Slowest relaxation of a stirred mixture of 3 species

N particles react by
2A ⇌ B + C, k = 1 forward, 4 back
2A ⇌ 2C, k = 1 forward, 4 back
A + B ⇌ B + C, k = 1 forward, 2 back
A + C ⇌ B + C, k = 1 forward, 2 back
at rates k·nn′/N, or k·n(n − 1)/N for like reactants. Bound the master equation's least nonzero decay rate Δ, over all compositions, as N → ∞.

All bounds are rounded outwards (lower ones down, upper ones up). The percentage width comes from the printed bounds.

Write dp/dt = −Hp/N. Detailed balance holds at A:B:C = 2:1:1, so H is similar to a sum of positive terms hᵢⱼ, one for each pair of particles. Two particles: H = [[4,0,0,−4,−8], [0,1,0,−2,0], [0,0,1,−2,0], [−2,−1,−1,8,0], [−2,0,0,0,8]] on AA,AB,AC,BC,CC; and H = 0 on any other pair. So a pair term has norm at most 11.388.

Upper bounds. The fractions obey a′ = −4a² − ab − ac + 12bc + 8c², b′ = a² + ac − 6bc, c′ = 3a² + ab − 6bc − 8c². Near an equilibrium, linear observables are eigenfunctions up to an error of order 1/√N, so each nonzero eigenvalue x of the linearized dynamics is at least Δ. Among the species present, its matrix is minus the Jacobian. For absent species it is instead minus the rate matrix of one such particle in that background, which counts as lost when a reaction leaves two of them. For example, by composition A:B:C,
0:1:0 has [[1,0,−2], [0,0,0], [−1,0,8]], x(x² − 9x + 6) = 0, so Δ ≤ (9 − √57)/2 ≤ 0.72509.
2:1:1 has [[18,−10,−26], [−5,6,4], [−13,4,22]]/4, x(2x² − 23x + 29) = 0, so Δ ≤ (23 − 3√33)/4 ≤ 1.442.

Lower bounds. H² sums products of pair terms that coincide (≥ 0), share one particle (T) or are disjoint (R ≥ 0). If T + tR ≥ κH for n particles and some fixed t, averaging over the n-subsets of N particles gives T + tR(n − 3)/(N − 3) ≥ κH(N − 2)/(n − 2). For large N the left side is at most H², so Δ ≥ κ/(n − 2). For n = 3, κ is the least generalized eigenvalue away from the zero mode. On the class of connected states on which H acts:
AAA,AAB,AAC,ABB,ABC,ACC,BBC,BCC,CCC: H = [[12,0,0,0,−4,−8,0,0,0], [0,6,0,0,−2,0,−8,−8,0], [0,0,6,0,−2,0,0,−8,−24], [0,0,0,2,0,0,−4,0,0], [−6,−2,−2,0,10,0,−4,−4,0], [−6,0,0,0,0,10,0,−4,0], [0,−2,0,−2,−1,0,16,0,0], [0,−2,−2,0,−1,−2,0,24,0], [0,0,−2,0,0,0,0,0,24]], T = [[96,0,0,0,−40,−80,16,48,0], [0,26,16,8,−2,16,−72,−136,0], [0,16,58,0,−10,8,8,−136,−432], [0,4,0,6,2,0,−36,0,0], [−60,−2,−10,4,58,36,−52,−68,48], [−60,8,4,0,18,70,0,−100,0], [6,−18,2,−18,−13,0,132,4,0], [18,−34,−34,0,−17,−50,4,388,0], [0,0,−36,0,4,0,0,0,384]], κ = −0.9594
That proves nothing.

Lower bounds on Δ as n grows. Knabe's version uses only the n-particle gap ε and the pair term's norm, and the other columns are κ/(n − 2):
n | largest matrix | gap ε of H ≥ | Knabe (ε − 11.388)/(n − 2) | t = 0 | t = 1 | t = 100 | seconds
3 | 9 | 1.502 | none | fails (≈ −0.96) | fails (≈ −0.96) | fails (≈ −0.96) | 0.01
4 | 14 | 1.967 | none | fails (≈ −0.37) | fails (≈ −0.24) | 0.585 | 0.01
5 | 20 | 2.504 | none | fails (≈ −0.16) | 0.0235 | 0.688 | 0.02
7 | 35 | 3.784 | none | 0.0169 | 0.313 | 0.7203 | 0.02
10 | 65 | 5.968 | none | 0.126 | 0.558 | 0.7234 | 0.04
15 | 135 | 9.637 | none | 0.202 | 0.651 | 0.72415 | 0.1
25 | 350 | 16.9 | 0.239 | 0.259 | 0.684 | 0.72456 | 0.8

So 0.72456 ≤ Δ ≤ 0.72509, a width of 0.073% of the upper bound. A worst state (uncertified) at n = 25, t = 100 has mean composition 4:96:<1%, against 0:100:0% for the best equilibrium above.